An exciton moving across a magnetic field

An electron and a hole with mass ratio m_h/m_e = 1 have pseudomomentum K = 1 across a field B = 2, which puts their guiding centres K/B = 0.5 apart. In units with reduced mass and Coulomb coupling 1, their relative motion has H = ½p² + ½(x − 0.5)² + ½y² − 1/r. Enclose E, the lowest level with even parity under y → −y and odd parity under z → −z, in the 3D continuum.

Bounds, including intermediate ones, are rounded outwards (lower ones down, upper ones up). Gaps and percentages come from the printed numbers.

Expanded, H = H₀ − 1/r with H₀ = ½p² + ½ρ² − ½x + 0.125, where ρ² = x² + y². Its normal modes have Ω = 1 along x; Ω = 1 along y, and motion along z is free. So its spectrum in the sector starts at E₀ = 1.

Dropping the harmonic terms leaves the Coulomb level n = 2, so E ≥ −1/8. Giving 0.215p² to the attraction puts its level n = 2 at −0.125/0.43. Then H₀ − 0.215p² starts at 1·√0.57 ≥ 0.7549. Together, E ≥ 0.4642. From above, the trial function r e^(−λr) with nℓ, abs(m) = 2p, 0 has ⟨H⟩ = 0.5λ² − 0.5λ + 0.125 + 1.5/λ², and λ = 1.5 gives E ≤ 1.1667.

To prove E ≥ ε, show that H − ε has no negative eigenvalue. For a share t of the kinetic energy, write H − ε = [t(p² + λ²)/2 − 1/r] + W. The bracket is diagonal in the Sturmians, which are Coulomb functions with the common exponent λ and ⟨1/r⟩ = 1. Its entries are tλn − 1, with n = radial nodes + ℓ + 1, so only the first few are negative. If W ≥ 0, then W ≥ WP(PWP)⁻¹PW for any projector P (Aronszajn), and with P on a few Sturmians that leaves a finite matrix. For one function φ, with w = ⟨s, Wφ⟩ on each Sturmian s, the determinant changes sign, so that one negative eigenvalue is lifted, if ⟨φ, Wφ⟩ + Σw²/(tλn − 1) < 0. Sturmians left out of a table have w = 0.

Take t = 0.21, λ = 1.8 and ε = 0.52. Then H₀ − 0.105p² starts at 1·√0.79 ≥ 0.88881. That is at least ε + tλ²/2 = 0.8602, so W ≥ 0. For the single Sturmian φ with nℓ, abs(m) = 2p, 0,
  Wφ = [2.844/r − 2.015 + ½ρ² − ½x]φ.
The table has each operator's element between s and φ at λ = 1. By scaling, w is their sum with the weights −2.015/1.8 ≈ −1.1194, 0.5/1.8³ ≈ 0.085734 and −0.5/1.8² ≈ −0.15432, plus 2.844 for s = φ.
s (nℓ, abs(m)) | overlap | ρ² | x | w | tλn − 1 | w²/(tλn − 1)
2p, 0 | 2 | 6 | 0 | 1.120 | −0.244 | −5.141
3p, 0 | −1 | −9 | 0 | 0.3478 | 0.134 | 0.9027
3d, 1 | 0 | 0 | −3 | 0.4630 | 0.134 | 1.600
4p, 0 | 0 | 9√10/5 | 0 | 0.4880 | 0.512 | 0.4651
4d, 1 | 0 | 0 | √6/2 | −0.1890 | 0.512 | 0.06977
4f, 0 | 0 | −12√10/5 | 0 | −0.6507 | 0.512 | 0.8270
5p, 0 | 0 | −3√5/5 | 0 | −0.1150 | 0.89 | 0.01486
5f, 0 | 0 | 6√5/5 | 0 | 0.2300 | 0.89 | 0.05944
The last column and ⟨φ, Wφ⟩ = 1.120 add up to −0.082 < 0. That lifts the bracket's only negative entry, so E ≥ 0.52.

A mixture φ = Σ c·s does better, at t = 0.25, λ = 1.5 and ε = 0.58. Then H₀ − 0.125p² starts at 1·√0.75 ≥ 0.86602. That covers ε + tλ²/2 = 0.86125. With ⟨X⟩ for ⟨s, Xφ⟩ at λ = 1.5,
  w = ⟨s, Wφ⟩ = 1.125·n·c − 1.58⟨1⟩ + 0.5⟨ρ²⟩ − 0.5⟨x⟩.
s (nℓ, abs(m)) | c | ⟨1⟩ | ⟨ρ²⟩ | ⟨x⟩ | w | tλn − 1 | w²/(tλn − 1)
2p, 0 | 10 | 12.667 | 15.111 | 1.3333 | 9.375 | −0.25 | −351.6
3p, 0 | 1 | −4.6667 | −19.556 | −2.0000 | 1.970 | 0.125 | 31.05
3d, 1 | −1 | −2.0000 | −7.1111 | −11.333 | 1.896 | 0.125 | 28.76
4p, 0 | 0 | −1.054 | 8.433 | 1.265 | 5.249 | 0.5 | 55.10
4d, 1 | 0 | 0.8165 | 8.709 | 2.722 | 1.703 | 0.5 | 5.800
4f, 2 | 0 | 0 | 0 | 2.177 | −1.089 | 0.5 | 2.372
4f, 0 | 0 | 0 | −16.865 | −1.6865 | −7.589 | 0.5 | 115.2
5p, 0 | 0 | 0 | 0.7950 | −0.2981 | 0.5466 | 0.875 | 0.34
5d, 1 | 0 | 0 | −4.655 | 1.018 | −2.837 | 0.875 | 9.198
5f, 2 | 0 | 0 | 0 | −0.7698 | 0.3849 | 0.875 | 0.17
5f, 0 | 0 | 0 | 2.385 | 0.5963 | 0.8944 | 0.875 | 0.91
5g, 1 | 0 | 0 | 4.751 | 0 | 2.376 | 0.875 | 6.452
6p, 0 | 0 | 0 | −1.0517 | 0 | −0.5259 | 1.25 | 0.22
6d, 1 | 0 | 0 | 0.9503 | 0 | 0.4752 | 1.25 | 0.18
6f, 0 | 0 | 0 | 1.6865 | 0 | 0.8433 | 1.25 | 0.57
6g, 1 | 0 | 0 | −1.5025 | 0 | −0.7513 | 1.25 | 0.45
Here Σ cw = 93.82 and the last column sums to −94.83. Their total is negative, so E ≥ 0.58.

Now P takes all Sturmians with n ≤ N. The upper bound is Rayleigh–Ritz's in the same shells, with its own λ, and both are checked in interval arithmetic.
N | functions | λ | t | lower | upper | gap/binding | seconds, given λ
2 | 1 | 1.7 | 0.23 | 0.54 | 1.17 | 2.2 | 0.03
3 | 3 | 1.3 | 0.3 | 0.58 | 0.99 | 1.4 | 0.02
4 | 7 | 2 | 0.152 | 0.61 | 0.85 | 0.84 | 0.02
6 | 22 | 2 | 0.133 | 0.664 | 0.758 | 0.33 | 0.03
8 | 50 | 2 | 0.123 | 0.689 | 0.730 | 0.14 | 0.06
11 | 125 | 2.5 | 0.08 | 0.7062 | 0.7186 | 0.044 | 0.1
15 | 308 | 2.5 | 0.078 | 0.7129 | 0.7154 | 0.0088 | 0.5
18 | 525 | 2.5 | 0.078 | 0.71424 | 0.71496 | 0.0025 | 2
The binding energy obeys 0.28504 ≤ E₀ − E ≤ 0.28576, and relative gaps use its lower end. The earlier lower bounds fall short of the best upper one by 295% (free atom), 88% (shared kinetic energy), 68% (one-function projection) and 47% (mixture).

Keeping only the lowest angular momenta, at N = 15 and the same λ, with t searched afresh:
max ℓ | its weight in ψ at N = 18 (uncertified) | lower | upper
1 | 0.6770 | 0.48 | 1.07
2 | 0.0601 | 0.56 | 0.95
3 | 0.1714 | 0.622 | 0.82
4 | 0.0244 | 0.646 | 0.782
5 | 0.0412 | 0.667 | 0.751

The best Ritz function's moments (uncertified), with the first trial's in brackets, are ⟨1/r⟩ ≈ 0.462 (0.750), ⟨x²⟩ ≈ 0.685 (0.667), ⟨y²⟩ ≈ 0.476 (0.667), ⟨z²⟩ ≈ 7.44 (2.00) and ⟨x⟩ ≈ 0.452 (0).

Other levels, bounded the same way:
sector | level | lower | upper | level − E ≥ | ≤
even in y, even in z | 1 | 0.04264 | 0.04265 | −0.67232 | −0.67159
odd in y, even in z | 1 | 1.42692 | 1.42699 | 0.71196 | 0.71275
odd in y, odd in z | 1 | 1.754 | 1.765 | 1.039 | 1.051

Varying K/B, which leaves E₀ the same:
K/B | binding at least | at most
0.05 | 0.2970 | 0.2991
0.3 | 0.2925 | 0.2946
0.5 | 0.28504 | 0.28576
0.65 | 0.2767 | 0.2795